LiB⁷⁺ at a bond length of 3, 5fπ state: a lower bound for an excited state, by cutting at its nodes

An electron moves around two fixed nuclei on the z axis: A, of charge 5, at z = −1.5, and B, of charge 3, at z = 1.5. The boron nucleus is A, not B. The electron's distances are a from A and b from B. In atomic units, without the constant Coulomb energy between A and B,
  H = −∇²/2 + V, with V = −5/a − 3/b.
Use the prolate spheroidal coordinates λ = (a + b)/3 and μ = (a − b)/3, and let p = λ² − μ², so that λ ≥ 1, −1 ≤ μ ≤ 1 and V = 4μ/(3p) − 16λ/(3p). The eigenfunctions with angular momentum 1 about the axis can be taken to be (x + iy) times a function of λ times a function of μ. E is the energy of the one with one node in λ and two nodes in μ, named here by its united-atom limit. Numerically, E ≈ −1.35466 (computed). The task is to prove E ≥ −1.356 without a basis set.

With the factor x + iy taken out, 4.5p(H + 1.356) acts as the sum of
  L = −(λ² − 1)∂²/∂λ² − 4λ∂/∂λ + 6.102λ² − 24λ and
  M = −(1 − μ²)∂²/∂μ² + 4μ∂/∂μ + 6μ − 6.102μ².
Let F be L's eigenvalue with one node, and G be M's with two nodes. If −1.356 is replaced by a higher energy, F + G falls, because p > 0, and it vanishes at E. So the claim is that F + G ≥ 0. Numerically F ≈ −7.4750 and G ≈ 7.4985, so the two lower bounds can afford to lose 0.0235 between them.

To bound an eigenvalue with n nodes, cut the range at any n points. Vanishing there is n conditions, so by the min–max principle the eigenvalue is at least the lowest of the pieces' own lowest eigenvalues, for functions that vanish at the cuts. Nothing is lost if the cuts are at the true nodes. By Barta's inequality, a piece's lowest eigenvalue is at least the infimum of w = Lφ/φ, or Mφ/φ, for any smooth φ that is positive inside it. Take φ to be exp(−S) times a factor that vanishes at the cuts, with separate coefficients in S on each piece. Each round works on one variable, and first tries moving its cuts, if any are free to move. If there are none, or that wins back too little of the loss, it adds a term instead. The terms to try are drawn at random from a short list, with some constants sized from the computed mean of λ on its outermost piece. They are judged by the total over the pieces, since moving the cuts can share out a gain. Optimized values are only computed. The losses come from the printed numbers, as does the final percentage, which is rounded up.

A hydrogen-like 5f orbital with this energy has its radial node at r ≈ 2.43. At that distance from the axis in the midplane, λ = √(1 + 4r²/9), so first cut at λ = 1.9.
On 1 ≤ λ ≤ 1.9, with φ = (1.9 − λ) exp(−αλ),
  w = −α²(λ² − 1) + (4α − 24)λ + 6.102λ² − 2α(λ² − 1)/(1.9 − λ) + 4λ/(1.9 − λ).
The best choice is α ≈ 1.24, for which inf w ≈ −9.74.
On λ ≥ 1.9, with φ = (λ − 1.9) exp(−αλ),
  w = −α²(λ² − 1) + (4α − 24)λ + 6.102λ² + 2α(λ² − 1)/(λ − 1.9) − 4λ/(λ − 1.9).
The best choice is α ≈ 1.85, for which inf w ≈ −6.38.

First cut μ at the nodes of the united atom's spherical harmonic, μ = −0.45 and 0.45. With only μ in S, some piece has no bound (computed), so include μ² too.
On −1 ≤ μ ≤ −0.45, with φ = (−0.45 − μ) exp(−αμ − βμ²),
  w = 2β(1 − μ²) + (6 − 4α)μ − (8β + 6.102)μ² − 2α(1 − μ²)/(−0.45 − μ) − 4μ/(−0.45 − μ) − 4βμ(1 − μ²)/(−0.45 − μ) − (1 − μ²)(α + 2βμ)².
The best choice is α ≈ 0.819 and β ≈ −0.343, for which inf w ≈ 1.1.
On −0.45 ≤ μ ≤ 0.45, with φ = (0.45 + μ)(0.45 − μ) exp(−αμ − βμ²),
  w = 2β(1 − μ²) + (6 − 4α)μ − (8β + 6.102)μ² − (10μ² − 2)/((0.45 + μ)(0.45 − μ)) − 4αμ(1 − μ²)/((0.45 + μ)(0.45 − μ)) − 8βμ²(1 − μ²)/((0.45 + μ)(0.45 − μ)) − (1 − μ²)(α + 2βμ)².
The best choice is α ≈ 0.197 and β ≈ −0.239, for which inf w ≈ 9.3.
On 0.45 ≤ μ ≤ 1, with φ = (μ − 0.45) exp(−αμ − βμ²),
  w = 2β(1 − μ²) + (6 − 4α)μ − (8β + 6.102)μ² + 2α(1 − μ²)/(μ − 0.45) + 4μ/(μ − 0.45) + 4βμ(1 − μ²)/(μ − 0.45) − (1 − μ²)(α + 2βμ)².
The best choice is α ≈ −1.02 and β ≈ 0.058, for which inf w ≈ 10.8.

Round 1. The bounds lose 2.3 on F and 6.4 on G, so work on G. The lowest piece is −1 ≤ μ ≤ −0.45. A piece's level rises as it shrinks, so adjust the cuts numerically, towards equal bounds. Rounded, the new cuts are at μ = −0.6461 and 0.2524, and inf w on the pieces is 7.441, 7.445 and 7.444.

Round 2. The bounds lose 2.3 on F and 0.058 on G, so work on F. The lowest piece is 1 ≤ λ ≤ 1.9. A piece's level rises as it shrinks, so adjust the cut numerically, towards equal bounds. Rounded, the new cut is at λ = 1.78, and inf w on the pieces is −8.15 and −8.27.

Round 3. The bounds lose 0.80 on F and 0.058 on G, so work on F. An attempt to move the cut gains little. The piece whose bound is furthest below its own computed level is λ ≥ 1.78, where the best S is about 1.89λ, for which w is 45.54, −6.74, −8.03, 5.35 and 87.80 at λ = 1.8, 2.2, 3, 4.9 and 8.7. Try another term in S:
  term | inf w on each piece
  1/λ | −7.84, −7.42
  λ³ | −7.89, −8.27
  ln(λ) | −7.80, −7.15
  ln(1 + λ) | −7.79, −7.29
  λ² | −7.85, −8.27
On the unbounded piece, λ² or λ³ would send w to −∞, so neither is ever used there, and the last entry in such a row is just the old bound.
Keep ln(λ), which has the highest total, so that S = αλ + β ln(λ).

Round 4. The bounds lose 0.33 on F and 0.058 on G, so work on F. The lowest piece is 1 ≤ λ ≤ 1.78. A piece's level rises as it shrinks, so adjust the cut numerically, towards equal bounds. Rounded, the new cut is at λ = 1.7624, and inf w on the pieces is −7.536 and −7.535.

Round 5. The bounds lose 0.061 on F and 0.058 on G, so work on F. An attempt to move the cut gains little. The piece whose bound is furthest below its own computed level is λ ≥ 1.7624, where the best S is about 2.33582λ − 1.167 ln(λ), for which w is −7.279, −7.394, −7.531, −5.586 and 10.495 at λ = 1.8, 2.2, 3, 4.9 and 8.6. Try another term in S:
  term | inf w on each piece
  ln(1 + λ) | −7.508, −7.441
  1/λ | −7.508, −7.439
  λ³ | −7.514, −7.535
  ln(3 + λ) | −7.510, −7.472
Keep 1/λ, which has the highest total, so that S = αλ + β ln(λ) + γ/λ.

Round 6. The bounds lose 0.033 on F and 0.058 on G, so work on G. An attempt to move the cuts gains little. The piece whose bound is furthest below its own computed level is 0.2524 ≤ μ ≤ 1, where the best S is about −0.2849μ − 0.132μ², for which w is 14.526, 7.701, 7.446, 7.488 and 7.477 at μ = 0.29, 0.45, 0.63, 0.79 and 0.94. Try another term in S:
  term | inf w on each piece
  μ⁶ | 7.461, 7.455, 7.489
  ln(2 + μ) | 7.462, 7.491, 7.506
  ln(2 − μ) | 7.463, 7.495, 7.495
  μ⁴ | 7.462, 7.472, 7.498
Keep ln(2 + μ), which has the highest total, so that S = αμ + βμ² + γ ln(2 + μ).

Round 7. The bounds lose 0.033 on F and 0.037 on G, so work on G. The lowest piece is −1 ≤ μ ≤ −0.6461. A piece's level rises as it shrinks, so adjust the cuts numerically, towards equal bounds. Rounded, the new cuts are at μ = −0.64668 and 0.25128, and inf w on the pieces is 7.4924, 7.4925 and 7.4925.

Round 8. The bounds lose 0.033 on F and 0.0061 on G, so work on F. The lowest piece is 1 ≤ λ ≤ 1.7624. A piece's level rises as it shrinks, so adjust the cut numerically, towards equal bounds. Rounded, the new cut is at λ = 1.76032, and inf w on the pieces is −7.4765 and −7.4766.

The bounds are now about −7.4766 and 7.4924, whose sum is safely positive. So it is enough to prove F ≥ −7.484 and G ≥ 7.484. On each piece, try subsets of the terms, and keep the fewest that leave room for rounding. Round their coefficients one at a time, optimizing the rest again. With these rounded coefficients, each piece's inequality is one for a polynomial on an interval, and is proved by Bernstein subdivision:
  1 ≤ λ ≤ 1.76032: φ = (1.76032 − λ) exp(−S) with S = 2.35λ − 1.36 ln(λ) − 0.3/λ gives w ≥ −7.484
  λ ≥ 1.76032: φ = (λ − 1.76032) exp(−S) with S = 2.453λ − 1.7 ln(λ) − 0.6/λ gives w ≥ −7.484
  −1 ≤ μ ≤ −0.64668: φ = (−0.64668 − μ) exp(−S) with S = 2.23μ + 0.53μ² + 0.9 ln(2 + μ) gives w ≥ 7.484
  −0.64668 ≤ μ ≤ 0.25128: φ = (0.64668 + μ)(0.25128 − μ) exp(−S) with S = 1.042μ − 0.395μ² − 0.6 ln(2 + μ) gives w ≥ 7.484
  0.25128 ≤ μ ≤ 1: φ = (μ − 0.25128) exp(−S) with S = 3.832μ − 0.7μ² − 9 ln(2 + μ) gives w ≥ 7.484
Hence F + G ≥ 0, and E ≥ −1.356, which is within 0.099% of the computed E.